The best order of 7 unequal ions on a ring

7 classical particles move on a circle of radius 1: 3 of kind A (charge q = 1), 2 of kind B (charge q = 3), 1 of kind C (charge q = 6) and 1 of kind D (charge q = 9). A pair at chord distance r adds qq′/r. Find the order in the ground state, and enclose its energy E₀.

Bounds, including the cost of other orders, are rounded outwards (lower ones down, upper ones up), and the closest rival's energy down and its slack up. Percentages come from the printed bounds.

Clusters first. Each pair is best off diametrically opposite, which gives AA 3 × 0.5, AB 6 × 1.5, AC 3 × 3, AD 3 × 4.5, BB 1 × 4.5, BC 2 × 9, BD 2 × 13.5, CD 1 × 27. So E₀ ≥ 109.5. The sum of a triple's three such pair energies has the minimum (certified as below) AAA 1.732 (×1), AAB 3.954 (×6), AAC 7.158 (×3), AAD 10.305 (×3), ABB 8.437 (×3), ABC 14.895 (×6), ABD 21.231 (×6), ACD 37.140 (×3), BBC 25.733 (×1), BBD 35.587 (×1), BCD 56.052 (×2). Each pair lies in 5 triples, and dividing the total by 5 gives E₀ ≥ 120.95. The 35 clusters of 4, divided by 10, give 130.21. The 21 clusters of 5, divided by 10, give 138.35.

In a fixed cyclic order a pair's angle θ stays between 0 and 2π, and with r = 2 sin(θ/2) its energy has a second derivative of at least (1/8)qq′. Under shifts δ with Σqδ = 0, the pairs' Taylor terms ½ × (1/8)qq′(δ − δ′)² add up to (3/2)Σqδ², as Σq = 24. So trial angles with net torques G (per radian) bound their whole order by E ≥ E_trial − Σ (1/6)G²/q. Take ABACBAD at 0, 39.3, 77.6, 128.4, 195.9, 235.8, 298.1 degrees. For each later particle, a row gives the distance, the pair energy and the torque on that particle, each calculated from the angles.
A₁ | 0.673, 4.46065, 6.2462 | 1.253, 0.79795, 0.4962 | 1.801, 3.33215, 0.8054 | 1.981, 1.51456, −0.1058 | 1.768, 0.56576, −0.1498 | 1.029, 8.74993, −7.2956
B₂ | 0.656, 4.57258, 6.5838 | 1.403, 12.82908, 6.5161 | 1.958, 4.59548, 0.4758 | 1.979, 1.51569, −0.1099 | 1.545, 17.47045, −7.1752
A₃ | 0.858, 6.99406, 7.3647 | 1.717, 1.74721, 0.5218 | 1.964, 0.50919, 0.049 | 1.876, 4.79646, −0.8848
C₄ | 1.111, 16.19957, 12.1222 | 1.612, 3.72242, 1.3672 | 1.992, 27.10944, 1.2217
B₅ | 0.682, 4.39625, 6.0557 | 1.556, 17.34676, 6.9985
A₆ | 1.035, 8.69934, 7.1963
particle | G | slack
A₁ | 0.0034 | 1.93×10⁻⁶
B₂ | −0.0444 | 0.000110
A₃ | 0.0293 | 0.000143
C₄ | −0.0249 | 1.72×10⁻⁵
B₅ | −0.0402 | 8.98×10⁻⁵
A₆ | 0.0159 | 4.21×10⁻⁵
D₇ | 0.0609 | 6.87×10⁻⁵
The rows' pair energies sum to 19.421 + 40.98328 + 14.04692 + 47.03143 + 21.74301 + 8.69934. The minimum for ABACBAD is therefore in [151.92450, 151.92498].

trial for ABACBAD | lower | upper | gap/E₀
equal spacing | 124 | 156 | 21%
equilibrium rounded to 5° | 151.43 | 152.00 | 0.38%
equilibrium rounded to 1° | 151.870 | 151.930 | 0.039%
equilibrium rounded to 0.1° | 151.92450 | 151.92498 | 0.00032%
Measured from the final upper bound, the cluster bounds leave 28%, 20%, 14% and 8.9%.

The closest rival, AACBBAD, taken at 0, 26.9, 77.9, 145, 197.3, 236.7, 298.6, has the torques −0.003, −0.002, −0.013, 0.012, 0.02, −0.004, −0.011, so it can't go below its energy less its slack, 151.9780 − 0.0001 = 151.9779. Certifying all 30 orders (up to rotation and reflection) at their equilibria, in interval arithmetic, took 0.05 s. The table has the lowest 14 and the highest two.
rank | order | spacings, each to the nearest degree | E, at least
1 | ABACBAD | 39, 38, 51, 67, 40, 62, 62 | 151.92490
2 | AACBBAD | 27, 51, 67, 52, 39, 62, 61 | 151.9780
3 | ABBACAD | 39, 51, 38, 51, 54, 64, 62 | 152.0195
4 | ABACABD | 39, 38, 51, 51, 39, 80, 62 | 152.0219
5 | AABCBAD | 26, 37, 67, 68, 40, 62, 60 | 152.089
6 | AACABBD | 27, 51, 51, 38, 53, 80, 61 | 152.094
7 | ABABCAD | 39, 37, 37, 67, 54, 64, 62 | 152.165
8 | AABCABD | 26, 37, 67, 51, 39, 80, 60 | 152.181
9 | AABBCAD | 26, 37, 52, 67, 54, 64, 60 | 152.200
10 | AACBABD | 27, 51, 67, 37, 38, 79, 61 | 152.200
11 | AABDABC | 25, 37, 79, 62, 40, 67, 49 | 152.238
12 | ABABDAC | 38, 37, 37, 79, 64, 54, 50 | 152.268
13 | AAACBBD | 25, 25, 49, 67, 53, 80, 60 | 152.291
14 | AABACBD | 26, 37, 38, 50, 69, 81, 60 | 152.300
29 | AAABBDC | 24, 23, 35, 52, 79, 98, 49 | 153.22
30 | AAABCDB | 23, 23, 35, 66, 98, 78, 36 | 153.43
The first equilibrium's energy is at most 151.92491. So 151.92490 ≤ E₀ ≤ 151.92491, and the ground state is ABACBAD. Any inequivalent order costs at least 0.053 more, about 0.035% of E₀.